Bose–Hubbard model on the triangular tube at fixed chemical potential: moment bootstrap

Each site of the infinite triangular tube (three legs, joined by a triangle of rungs at every step) holds any number of bosons, n = b†b. A site has 2 leg bonds and 2 rung bonds.
H = −Σ_leg (b_i†b_j + h.c.) − 2 Σ_rung (b_i†b_j + h.c.) + 5 Σ n_i(n_i − 1).
Bound e, the lowest energy per site over all particle numbers.

Bounds and proved ranges are rounded outwards (lower ends down, upper ends up). Gaps come from the rounded bounds.

For a first lower bound, dropping (b_i − b_j)†(b_i − b_j) ≥ 0 from every bond leaves 5n(n − 1) − 6n on each site. For n = 0, 1, 2, … this convex function starts 0, −6, −2, 12, so e ≥ −6.

Trial states give the upper bounds −2.795 from a mean-field product with ⟨n⟩ = 0.86 and |⟨b⟩| = 0.86; −2.928 from a product of clusters of 3 sites; −2.965, −3.002, −3.009 and −3.011 from matrix-product states of bond dimension 2, 4, 8 and 12.

The bootstrap works with the moments of a large periodic lattice's ground state, which stays a ground state when averaged over the space group, complex conjugation and the global phase. Let 1 be a neighbour of site 0 across a leg bond and 2 be a neighbour across a rung bond, and average over the choices. Then
e = 5⟨b†²b²⟩ − 2⟨b₀†b₁⟩ − 4⟨b₀†b₂⟩.
Minimizing this under constraints that the ground state obeys gives a lower bound. For any operators O, the matrix ⟨O†O′⟩ is positive (positivity), and ⟨[H, O]⟩ = 0 (stationarity). As no O can lower the energy, the matrix G(O, O′) = ½⟨O†[H, O′] + O′†[H, O]⟩ is positive too (stability). For example,
G(b, b) = −10⟨b†²b²⟩ + 2⟨b₀†b₁⟩ + 4⟨b₀†b₂⟩
G(b†, b†) = 20⟨n⟩ + 10⟨b†²b²⟩ − 2⟨b₀†b₁⟩ − 4⟨b₀†b₂⟩
G(n, n) = 2⟨b₀†b₁⟩ + 4⟨b₀†b₂⟩
G(b², b²) = −10⟨b†²b²⟩ − 20⟨b†³b³⟩ + 4⟨b₀†²b₀b₁⟩ + 8⟨b₀†²b₀b₂⟩
G(b†b², b†b²) = −10⟨b†²b²⟩ − 30⟨b†³b³⟩ − 10⟨b†⁴b⁴⟩ + 4⟨b₀†²b₀b₁⟩ + 8⟨b₀†²b₀b₂⟩ + 2⟨b₀†³b₀²b₁⟩ + 4⟨b₀†³b₀²b₂⟩
G(b†², b†²) = 20 + 160⟨n⟩ + 130⟨b†²b²⟩ + 20⟨b†³b³⟩ − 8⟨b₀†b₁⟩ − 16⟨b₀†b₂⟩ − 4⟨b₀†²b₀b₁⟩ − 8⟨b₀†²b₀b₂⟩
G(b, b†b²) = −10⟨b†²b²⟩ − 10⟨b†³b³⟩ + 2⟨b₀†²b₀b₁⟩ + 4⟨b₀†²b₀b₂⟩

The first rung is positivity for the operators 1, b₀², b₀³, and b, b† and n on site 0 and its 4 neighbours. Later rungs add stationarity and stability, which grow with the moments in use, and these groups of operators with their adjoints (not counting any that the first rung has):
hops (8 operators): b_i†b_j, n_j on bonds at site 0
far (48 operators): b within five steps
two-step (24 operators): b_i†b_k for two-step paths that contain site 0, other than the hops
cubics (42 operators): b_i, n_i b_i, n_i b_j, b_i†b_j² on the hops' bonds
pairs (17 operators): b_i², b_i b_j there
quartics (25 operators): b_i†²b_i², b_i†²b_i b_j, n_i n_j there
integers: ⟨O†(n₀ − m)(n₀ − m − 1)O′⟩ is positive, for m = 0…3 and O of degree 2 or less
Each dual certificate is checked in interval arithmetic. Its residual is controlled by a priori bounds ⟨b†ᵏbᵏ⟩ ≤ 1.6, 0.97, 0.95, 0.99, … for k = 1, 2, …, which follow from G(bᵏ, bᵏ) ≥ 0.

Each row keeps the earlier constraints. Where there was a choice, the first column shows the gap that each candidate would leave, and the best was taken. Gaps to −3.011 are relative to the size of the best trial state's hopping energy, which is 4.56.
gap if added | added | moments | largest matrix | e ≥ | gap | seconds (other candidates excluded)
– | first rung | 11 | 6 | −6.051 | 67% | 0.03
– | stationarity and stability | 17 | 6 | −6.051 | 67% | 0.03
hops 13%, far 67%, two-step 23%, cubics 11%, pairs 67%, quartics 59%, integers 66% | cubics | 84 | 26 | −3.497 | 11% | 0.07
hops 7.2%, far 9.2%, two-step 7.4%, pairs 9.1%, quartics 7.4%, integers 7.5% | hops | 112 | 26 | −3.338 | 7.2% | 0.1
far 6.5%, two-step 5.2%, pairs 6.3%, quartics 5.5%, integers 6.1% | two-step | 197 | 38 | −3.250 | 5.2% | 0.2
far 4.5%, pairs 4.3%, quartics 3.0%, integers 3.7% | quartics | 537 | 63 | −3.146 | 3.0% | 1
far 2.1%, pairs 2.8%, integers 2.8% | far | 902 | 63 | −3.106 | 2.1% | 4
pairs 1.9%, integers 1.9% | integers | 920 | 63 | −3.097 | 1.9% | 4
– | pairs | 920 | 63 | −3.097 | 1.9% | 5
The last rung has 119 stationarity equations. Its gap is 6.1% without stability, 3.3% without cubics, 3.1% without two-step, 3.0% without quartics, 2.8% without hops, 2.7% without far, 2.0% without stationarity and still 1.9% without integers or without pairs.

Some optimal moments of the first and last rungs follow. They are uncertified, and quantities at an optimum use their unrounded values. Extremizing a moment on the last rung, with the energy held below the best trial state's, proves a range for it. A dash marks a first-rung moment that isn't in e, or a range that wasn't calculated.
moment | first rung | last rung | proved range
⟨n⟩ | 1.10 | 0.89 | 0.81 to 0.98
⟨b†²b²⟩ | 0.11 | 0.30 | 0.22 to 0.39
⟨b₀†b₁⟩ | 1.10 | 0.73 | 0.61 to 0.80
⟨b₀†b₂⟩ | 1.100 | 0.785 | –
⟨n₀n₁⟩ | – | 0.753 | –
⟨b†³b³⟩ | – | 0.043 | –
At the last optimum, G(b, b†b²)² ≤ G(b, b) G(b†b², b†b²) reads 0.858² ≤ 1.59 × 1.37. The density is strictly between 0 and 1, which excludes a Mott insulator of integer filling. Maximizing e under the same constraints, with no trial state, gives e ≤ −0.866. In all, −3.097 ≤ e ≤ −3.011. Fitted to the last rung's moments, the operator A ≈ b₀ + 0.89n₀b₀ − 0.083 Σ_leg b_j − 0.51 Σ_rung b_j + 0.0038n₀ Σ_leg b_j − 0.0079n₀ Σ_rung b_j + 0.062 Σ_leg n_j b_j − 0.34 Σ_rung n_j b_j has ⟨A†A⟩ = 0.00092 before rounding, against 0.89 for its first term alone, so its square is a nearly tight constraint.

With stationarity, stability, cubics, hops and two-step added, at other chemical potentials:
coefficient of Σ n | e ≥ | trial state's e | ⟨n⟩
5 | −0.170 | −0.126 | 0.13 to 0.35
5/2 | −1.31 | −1.15 | 0.42 to 0.75
−5/2 | −5.85 | −5.55 | 0.91 to 1.31
−5 | −9.09 | −8.76 | 1.16 to 1.57